Searching for the best lower bound from a fixed number of operators: 5 electrons in 4 orbitals of Cr(SH)Cl₂

Cr(SH)Cl₂, trigonal planar at the metal. Bond lengths in Å: Cr–S 2.28. We keep 5 electrons in 4 localized ROHF/def2-SVP orbitals of the doublet, and freeze the other 70. Filled in the mean field: 1 = d(Cr), 2 = σ(Cr–S). Half filled: 3 = dxy(Cr). Empty: 4 = σ*(Cr–S).

Let a_p and b_p remove an up and a down electron from orbital p, and E_pq = a_p†a_q + b_p†b_q. Then H = Σ h_pq E_pq + ½ Σ (pq|rs) (E_pq E_rs − δ_qr E_ps) is defined by these rounded integrals, with h_pq = h_qp and (pq|rs) = (qp|rs) = (rs|pq). Any others are set to zero. That can drop small repulsion integrals, apart from their mean field, which we add to h. With that and the rounding, this H is only a model of the active space. Energies are in millihartree.
h11 = −2870, h22 = −2172, h33 = −2892, h44 = −1989, h12 = −21, h14 = −107, h24 = −304, h34 = 9
(11|11) = 808, (11|22) = 343, (11|33) = 754, (11|44) = 495, (22|22) = 522, (22|33) = 362, (22|44) = 342, (33|33) = 822, (33|44) = 514, (44|44) = 398
(12|12) = 3, (13|13) = 31, (14|14) = 21, (23|23) = 6, (24|24) = 68, (34|34) = 13
(11|12) = 5, (11|14) = 38, (11|24) = 119, (11|34) = −4, (22|12) = 4, (22|14) = 10, (22|24) = −47, (33|12) = 9, (33|14) = 46, (33|24) = 125, (33|34) = −5, (44|12) = 4, (44|14) = 20, (44|24) = 54, (44|34) = −3
(12|14) = 7, (13|23) = −5, (13|34) = −5, (14|24) = 8, (23|34) = 7

E₀ is the lowest energy of this finite-basis H for 5 electrons with total spin 1/2. ⟨H⟩ is linear in the moments γ_pq = ⟨E_pq⟩ and Γ(pq|rs) = ⟨E_pq E_rs⟩ − δ_qr γ_ps, the spin-free one- and two-electron reduced density matrices (RDMs). As H is real, we can take the state to be real, with γ_pq = γ_qp and Γ(pq|rs) = Γ(rs|pq) = Γ(qp|sr). Minimizing ⟨H⟩ over all values of the moments that meet a chosen set of necessary conditions is a semidefinite program, and gives a lower bound (the variational 2-RDM method, or bootstrap).

Our operators are the excitations E_pq, the triplet excitations M_pq = √6 b_p†a_q, the singlet pairs S_pq = b_q a_p + b_p a_q, the triplet pairs T_pq = √6 a_q a_p, the hole pairs S† and T†, and c_p = √2 a_p and c†. The square roots only clear fractions. Averaging a state over all directions of its spin leaves γ and Γ unchanged, so we always do so, for trial states too. Then γ and Γ determine the averages of our operators' products. Normal ordering gives
⟨E_pq†E_rs⟩ = δ_pr γ_qs + Γ(qp|rs)
⟨M_pq†M_rs⟩ = 3δ_pr γ_qs − Γ(qp|rs) − 2Γ(qs|rp)
⟨S_pq†S_rs⟩ = Γ(pr|qs) + Γ(ps|qr)
⟨T_pq†T_rs⟩ = Γ(pr|qs) − Γ(ps|qr)
For holes, add 2δ_pq w_rs + 2δ_rs w_pq − δ_ps w_rq − δ_rq w_ps to each Γ(pq|rs), where w = δ − γ.

The N-representability conditions that we impose are:
- Sum rules, two for the number of electrons and one for the total spin: R = Σ γ_pp − 5, R_pq = Σ_r Γ(pq|rr) − 4γ_pq and V = Σ Γ(pq|qp) + 4 are zero.
- Box bounds: 0 ≤ γ_pp ≤ 2, 0 ≤ Γ(pp|qq) ≤ 4, and any other γ is within ±1 and Γ within ±2.
- ⟨A†A⟩ ≥ 0 for each single operator A above.
- The square O†O has ⟨O†O⟩ ≥ 0 for every real combination O of the operators in a chosen basis, so that their moment matrix ⟨A†B⟩ is positive semidefinite. It has a block for each type of operator, and the constant 1 counts as type E. Complete blocks give the P (S, T), Q (S†, T†) and G (E, M) conditions.

This H is small enough to diagonalize, so we do that first. To make a trial state, we take the main kets of the exact lowest state, and optimize and round their amplitudes. This trial state, which we don't normalize, gives an upper bound. In its kets, pq creates the singlet pair a_p†b_q† + a_q†b_p†, pp creates a_p†b_p†, and a lone p creates a_p†.
ψ = 200|11 22 3⟩ − 13|11 44 3⟩ − 5|22 44 3⟩ − 4|11 23 4⟩ + 3|12 44 3⟩ + 3|13 22 4⟩
Its energy is U ≈ −8090.285, and its correlation energy, counted from its first ket, is 5.3. The orbitals hold 2.00, 1.99, 1.00 and 0.01 electrons. By the gap we mean U minus the lower bound, and by a gain or loss a rise or fall of the lower bound. We also solve with complete blocks beforehand, and use that bound and E₀ to judge our progress and decide when to stop.

We start with the operators that act only within orbitals {1, 3} or {2, 4}:
Complete blocks: c, c†
Block E: 1, E11, E13, E22, E24, E31, E33, E42, E44
Block M: M11, M13, M22, M24, M31, M33, M42, M44
Block S: all but S12, S14, S23 and S34
Block S†: all but S12†, S14†, S23† and S34†
Block T: T13, T24
Block T†: T13†, T24†
The bound is then −8499.

We may add 12 operators, and want the smallest gap. We first choose them greedily. At each step we look for single operators or small groups that would rule out the current minimizer, and shortlist them, mainly by cheap estimates that use ψ. We try each candidate by solving again, and keep the one that raises the bound most per operator. Those that we show or work through are picked afterwards: the winner, and a sample that favours large gains and violations. Choices are made before rounding, and ties or very near ties are broken arbitrarily. Gains, losses and computed bounds follow from the rounded gaps, so a very small gain or loss shows as zero. Moments, matrix entries, weights and other diagnostics are each rounded from unrounded values, so they can disagree in the last digits, or show as zero when small. Numbers are computed in floating point unless they are called proved. Proved bounds are rounded outwards, and the windows between them come from the printed numbers, as do percentages. By the minimizer we mean the optimal moments, taken near their analytic centre if they aren't unique.

The dual solution is a certificate: it writes ⟨H⟩ as the bound plus nonnegative terms, such as weighted squares. A term's slack is its value in ψ, so the slacks add up to the gap and show where the bound, or ψ, falls short. In a tight certificate, an operator's square can therefore have a large weight only if the operator nearly annihilates ψ. A certificate's split into squares isn't unique, so squares that we quote in different places can come from different splits.

Step 1. The gap is 409. We try 35 candidates.
Terms with most slack, taking at most one from each block: 39(2 + Γ(14|33)) has 76; 33(2 − Γ(14|22)) has 68.
The off-diagonal moments that lower the minimizer's energy most, relative to ψ, are Γ(14|33) = −2 (−0.01 in ψ; coefficient 92 in ⟨H⟩, counting every term with this moment), Γ(11|14) = −2 (−0.02 in ψ; coefficient 76 in ⟨H⟩), Γ(12|33) = −2 (0.00 in ψ; coefficient 18 in ⟨H⟩) and Γ(14|42) = −2 (0.00 in ψ; coefficient 16 in ⟨H⟩).
As a check, we then solve for each operator not yet in block E, with these gains: E12 → 24; E14 → 278; E21 → 24; E23 → 39; E32 → 30; E34 → 64; E41 → 245; E43 → 54.
And for each not yet in block M: M12 → 34; M14 → 115; M21 → 83; M23 → 37; M32 → 19; M34 → 65; M41 → 101; M43 → 32.
And for each not yet in block S: S12 → 52; S14 → 89; S23 → 0; S34 → 9.
And for each not yet in block S†: S12† → 54; S14† → 91; S23† → 1; S34† → 7.
And for each not yet in block T: T12 → 0; T14 → 8; T23 → 10; T34 → 36.
And for each not yet in block T†: T12† → 0; T14† → 8; T23† → 41; T34† → 39.
The best of these is also the best of our candidates. We keep E14, which moves an electron from σ*(Cr–S) to d(Cr). Since E14 puts an electron into the nearly full d(Cr), it nearly annihilates ψ, and its square averages to only 0.0019 there. The new certificate has E14 in the square of E14 − 0.45 E22 + 0.1 E24 + 1.07 + …, with weight 79, and its cross terms with E14 supply all of the coefficient 16 of Γ(14|42) in ⟨H⟩.

Step 2. The gap is 131.3. We try 33 candidates, and show 14.
Slack in each block or other part of the certificate, leaving out any that rounds to zero: box bounds 128, E 1, M 1, c 1.
(a) The minimizer has Γ(13|32) = 2 (0.00 in ψ; coefficient −10 in ⟨H⟩), γ33 = 1.01, Γ(13|31) = −1.00 and Γ(23|32) = −1.00. For O = E13 − E23,
⟨O†O⟩ = [γ33 + Γ(13|31)] + [γ33 + Γ(23|32)] − 2Γ(13|32) = 0.01 + 0.01 − 4.00 = −3.98, against 0.01 in ψ.
Adding E23 would constrain Γ(13|23) and Γ(13|32), whose box-bound terms have slack 20 + 20 = 40. It gains 38.7.
(b) The minimizer has Γ(13|43) = 2 (0.00 in ψ; coefficient −10 in ⟨H⟩), γ11 = 1.98, γ44 = 0.02, Γ(11|44) = 0.01, Γ(14|41) = 0.00 and Γ(33|33) = 0.02. For O = S14† − S33†,
⟨O†O⟩ = [2 − γ11 − γ44 + Γ(11|44) + Γ(14|41)] + [4 − 4γ33 + 2Γ(33|33)] − 4Γ(13|43) = 0.01 + 0.00 − 8.00 = −7.99, against less than 0.01 in ψ.
Adding S14† would constrain Γ(13|43), Γ(12|44) and Γ(11|34), whose box-bound terms have slack 20 + 4 + 4 = 28. It gains 27.4.
(c) The minimizer has Γ(34|43) = −0.02. For O = E13 − E34,
⟨O†O⟩ = [γ33 + Γ(13|31)] + [γ44 + Γ(34|43)] − 2Γ(13|43) = 0.01 + 0.00 − 4.00 = −3.99, against 0.01 in ψ.
Adding E34 would constrain Γ(13|43), Γ(13|34), Γ(22|34), Γ(33|34) and Γ(11|34), whose box-bound terms have slack 20 + 20 + 12 + 8 + 4 = 64. It gains 64.1.
Gains from other candidates: E21 → 23.9; E43 → 54.2; M12 → 40.0; M14 → 27.0; M32 → 19.2; M34 → 59.5; M41 → 8.8; S14 → 27.4; S34 → 27.3; S34† → 27.0; T14† → 7.3.
We keep E34, which moves an electron from σ*(Cr–S) to dxy(Cr). Since E34 takes an electron from the nearly empty σ*(Cr–S), it nearly annihilates ψ, and its square averages to only 0.0059 there. The new certificate has E34 in the square of E34 − 0.1 E13 + 0.1 E22 − 0.23 + …, with weight 48, and its cross terms with E34 supply all of the coefficient −10 of Γ(13|43) in ⟨H⟩.

Step 3. The gap is 67.2. We try 28 candidates, and show 9.
Slack by part: box bounds 64, E 2, M 1.
(a) The minimizer has Γ(13|23) = 2 (0.00 in ψ; coefficient −10 in ⟨H⟩), γ22 = 1.99, γ33 = 1.01, Γ(11|33) = 1.99, Γ(13|31) = −1.00, Γ(22|33) = 2.00 and Γ(23|32) = −1.00. For O = M13 + 0.8 M32,
⟨O†O⟩ = [3γ33 − 2Γ(11|33) − Γ(13|31)] + 0.64[3γ22 − 2Γ(22|33) − Γ(23|32)] − 4.8Γ(13|23) = 0.05 + 1.90 − 9.60 = −7.65, against 1.9 in ψ.
Adding M32 would constrain Γ(13|23), Γ(13|32) and Γ(12|33), whose box-bound terms have slack 20 + 20 + 16 = 56. It gains 18.9.
(b) The minimizer has Γ(13|32) = 2 (0.00 in ψ; coefficient −10 in ⟨H⟩) and Γ(12|33) = −2 (0.00 in ψ; coefficient 18 in ⟨H⟩). For A = T13† and B = T23†,
⟨A†A⟩ = 6 − 3γ11 − 3γ33 + Γ(11|33) − Γ(13|31) = 0.00
⟨A†B⟩ = −3γ12 + Γ(12|33) − Γ(13|32) = −4.04, ⟨B†B⟩ = 6 − 3γ22 − 3γ33 + Γ(22|33) − Γ(23|32) = 0.01
So O = A + B has ⟨O†O⟩ = −8.1, against 0.02 in ψ.
Adding T23† would constrain Γ(13|32) and Γ(12|33), whose box-bound terms have slack 20 + 16 = 36. It gains 39.6.
(c) The minimizer has Γ(12|22) = 2 (0.00 in ψ; coefficient 8 in ⟨H⟩), γ11 = 1.98, γ12 = 0.01, Γ(11|22) = 3.95, Γ(12|21) = −1.98 and Γ(22|22) = 1.98. For O = M21 + M22,
⟨O†O⟩ = [3γ11 − 2Γ(11|22) − Γ(12|21)] + [3γ22 − 3Γ(22|22)] + 2[3γ12 − 3Γ(12|22)] = 0.02 + 0.03 − 11.94 = −11.89, against less than 0.1 in ψ.
Adding M21 would constrain Γ(13|32), Γ(12|33), Γ(12|44) and Γ(12|22), whose box-bound terms have slack 20 + 16 + 4 + 4 = 44. It gains 42.1.
Gains from other candidates: E23 → 39.3; E32 → 31.5; M12 → 40.1; M23 → 28.6; S12† → 24.7; T23 → 9.8.
We keep M21, which moves an electron from d(Cr) to σ(Cr–S) and flips its spin.

In tables, O combines the new operators, and perhaps some already in the basis, so that its square has a negative average at the minimizer.

Steps 4 to 7, showing only what we keep:
step | gap | add | O | ⟨O†O⟩ | in ψ | gain
4 | 25.13 | S12† | S12† − S33† | −8.0 | <0.01 | 21.21
5 | 3.92 | E23 | E13 − E23 | −0.31 | 0.007 | 1.28
6 | 2.641 | S34† | S13† − 0.1 S34† | −0.020 | 0.0057 | 0.636
7 | 2.005 | M41 | M24 − 0.06 M33 − 0.06 M42 − 0.04 M41 | −0.010 | 0.0086 | 0.641

With 7 operators added, the bound is −8091.649 and the gap is 1.364. We stop here, because the gap is already small enough. From now on we allow only 7 operators, instead of 12.

Later choices can make earlier ones redundant, so we next try swaps. We take out each of the added operators in turn, try up to 20 likely others in its place, and list the best of them. For up to seven rounds we make the best swap, unless it gains very little. After the first round, a table may show only the best swap and a random sample of the others.

Swap 1. The gap is 1.364.
take out | gap without it | put in | gap then
E14 | 23.75 | M14 | 2.090
E23 | 2.708 | T23† | 1.339
E34 | 38.7 | M34 | 1.566
M21 | 19.87 | E12 | 1.292
M41 | 2.005 | S12 | 1.499
S12† | 2.589 | M23 | 2.160
S34† | 2.090 | M14 | 1.660
Without M21, the minimizer has Γ(12|44) = 2 (0.00 in ψ; coefficient 8 in ⟨H⟩), γ22 = 1.99, γ44 = 0.01, Γ(12|21) = −1.99 and Γ(44|44) = 0.01. For O = E12 − E44,
⟨O†O⟩ = [γ22 + Γ(12|21)] + [γ44 + Γ(44|44)] − 2Γ(12|44) = 0.00 + 0.02 − 4.00 = −3.98, against 0.03 in ψ.
We swap M21 for E12.

Swap 2. The gap is 1.292.
Slack by part: single operators 0.11, E 0.31, M 0.27, S 0.19, S† 0.33, T† 0.08.
Terms with most slack: the square of S11† + 0.12 S33† + 0.06 S44† + 0.04 S24† + … with weight 59 has 0.22; the square of M24 + 0.46 M44 + 0.07 M22 − 0.07 M42 + … with weight 78 has 0.21.
take out | gap without it | put in | gap then
E14 | 68.6 | M14 | 11.22
E23 | 21.26 | S23† | 1.195
M41 | 2.134 | S12 | 1.427
S12† | 2.258 | E43 | 2.045
S34† | 2.014 | M14 | 1.619
Without E23, the minimizer has Γ(13|32) = 2 (0.00 in ψ; coefficient −10 in ⟨H⟩). For A = S13† and B = S23†,
⟨A†A⟩ = 2 − γ11 − γ33 + Γ(11|33) + Γ(13|31) = 0.00
⟨A†B⟩ = −γ12 + Γ(12|33) + Γ(13|32) = 2.00, ⟨B†B⟩ = 2 − γ22 − γ33 + Γ(22|33) + Γ(23|32) = 0
So O = A − B has ⟨O†O⟩ = −4.0, against 0.01 in ψ.
We swap E23 for S23†.

Swap 3. The gap is 1.195.
take out | gap without it | put in | gap then
E12 | 39.7 | S14† | 1.220
E14 | 67.4 | M14 | 9.80
E34 | 37.7 | M34 | 1.326
M41 | 1.655 | S12 | 1.234
S12† | 21.23 | M23 | 2.100
S23† | 21.26 | E23 | 1.292
S34† | 2.002 | M14 | 1.554
These swaps would gain very little, if anything, so we stop.

A greedy search favours the blocks that it has already opened. So for each block that lacks more than 4 operators at the start, we also try filling it first, and using the others only once it stops gaining. In both stages we undo any last steps that gain little per operator. These are the operators picked, with the gap after each:
Block E first: E14 → 131.3; E34 → 67.2; E23 → 27.89; E12 → 3.91; E41 → 2.854; E43 → 2.302; E21 → 2.061.
Block M first: M14 → 294.1; M21 → 70.9; M34 → 30.1; M23 → 8.31; M12 → 5.08; M41 → 3.59; M32 → 3.50.
We also try a beam search, with a tighter shortlist. It extends each basis by only its most promising candidates, and keeps the best four such bases of each size, counting those with equal gaps as one. It picks these, with the gap after each: E14 → 131.3; E34 → 67.2; T23† → 27.55; S12† → 2.737; S23† and S34† → 1.854; M41 → 1.350.

We can also work downwards, by completing blocks and then repeatedly dropping the new operators that the certificate needs least, until few enough are left:
blocks completed | new operators | gap with them all | left after pruning | gap
all | 32 | 0.600 | E14, E34, E41, M14, M41, S23†, S34† | 61.0
We also try completing block E or block M, but even that doesn't beat the greedy choice, so we don't prune them.

The best choice that we kept is E12, E14, E34, M41, S12†, S23† and S34†, with a gap of 1.195 against the greedy 1.364. It has 5 operators in common with the greedy choice.

Completing every block, which gives all of P, Q and G, would leave a gap of 0.600. Adding the T1 and T2 conditions as well, ⟨O†O + OO†⟩ ≥ 0 for every cubic O, would leave 0.040.

For a proof in whole numbers, we take the conditions that we chose, and leave out operators or split blocks wherever that loses little. We then search for whole numbers near their sum-of-squares certificate for 100⟨H⟩, by lattice reduction and simulated annealing, having found nothing good enough for 20⟨H⟩ or 40⟨H⟩. Each Gram matrix Z below is given by its lower triangle. It is positive semidefinite, since in Gaussian elimination every pivot is positive, and so Σ Z_AB ⟨A†B⟩ ≥ 0.

1: 63517
E22: −22345 8033
E44: −19169 6738 5833
E14: 10437 −4009 −3207 2842
E34: −872 424 124 0 1780
E11: −9482 3165 2866 −1221 24 1585
E24: 2360 −1029 −692 815 0 −155 460
E12: 3097 −1062 −970 700 0 −490 0 439
E13: −857 258 246 0 −500 170 0 0 361
E42: 355 −142 −107 104 0 −36 44 12 0 5
E31: 43 −20 −8 4 −71 −2 0 2 22 0 3
Pivots: 63517, 172, 48, 369, 1217, 0.10, 100, 56, 25, 0.19, 0.03

M24: 8978
M44: 1903 3146
M42: −582 −149 38
M33: −311 −57 20 11
M41: −230 −62 15 8 6
Pivots: 8978, 2743, 0.03, 0.01, 0.007

S44: 3773
S33: 267 81
S22: 253 19 17
S11: 194 14 13 10
Pivots: 3773, 62, 0.02, 0.01

S24†: 19380
S22†: −7810 9287
S13†: 0 0 8138
S11†: 350 62 35 5802
S33†: 350 131 119 750 3120
S23†: 0 0 −500 −1 0 1336
S12†: −12 31 0 −205 −250 0 584
S44†: −315 552 0 331 58 0 3 53
S34†: 0 0 −413 −2 −38 118 0 0 28
Pivots: 19380, 6140, 8138, 5789, 3007, 1305, 560, 0.18, 0.03

Single squares, with |O|² = O†O: 3293|T24†|² + 4666|T13†|²
Sum rules: −113466 R + 27559 R11 + 2800 R12 − 476 R13 + 10042 R14 − 173 R22 + 24182 R24 + 35037 R33 − 848 R34 + 16221 R44 − 368 V
Subtract the averages of all these from 100⟨H⟩. For example, these coefficients of 100⟨H⟩ split as follows:
γ14: −21400 = 18290 (E) − 372 (M) + 850 (S†) − 40168 (sum rules)
γ24: −60800 = 4558 (E) − 894 (M) + 32264 (S†) − 96728 (sum rules)
Γ(11|24): 23800 = −382 (E) + 24182 (sum rules)
Γ(12|21): 300 = 439 (E) + 584 (S†) − 736 (sum rules) + 13 (remainder)
Γ(13|31): 3100 = 364 (E) + 8138 (S†) − 4666 (single squares) − 736 (sum rules)
Γ(14|33): 9200 = −16 (M) − 826 (S†) + 10042 (sum rules)
Γ(22|24): −9400 = −2342 (E) − 31240 (S†) + 24182 (sum rules)
Γ(23|32): 600 = 1336 (S†) − 736 (sum rules)
Γ(24|24): 6800 = 88 (E) + 3492 (M) + 1012 (S) + 2208 (S†)
Γ(24|33): 25000 = 582 (M) + 236 (S†) + 24182 (sum rules)
The remainder is −809109 − 12γ11 + 13Γ(12|21) + 35Γ(22|44) + 62Γ(33|33), which by the box bounds is at least −809159.
So E₀ ≥ −809159/100. The computed bound was −8091.480, so this shorter proof gives up 0.110.

With the trial state, we have proved −8091.590 ≤ E₀ ≤ −8090.285, a window of 1.305, or 25% of ψ's correlation energy. Our earlier diagonalization gave E₀ ≈ −8090.322, so the lower bound is off by 1.268 and the upper by 0.037.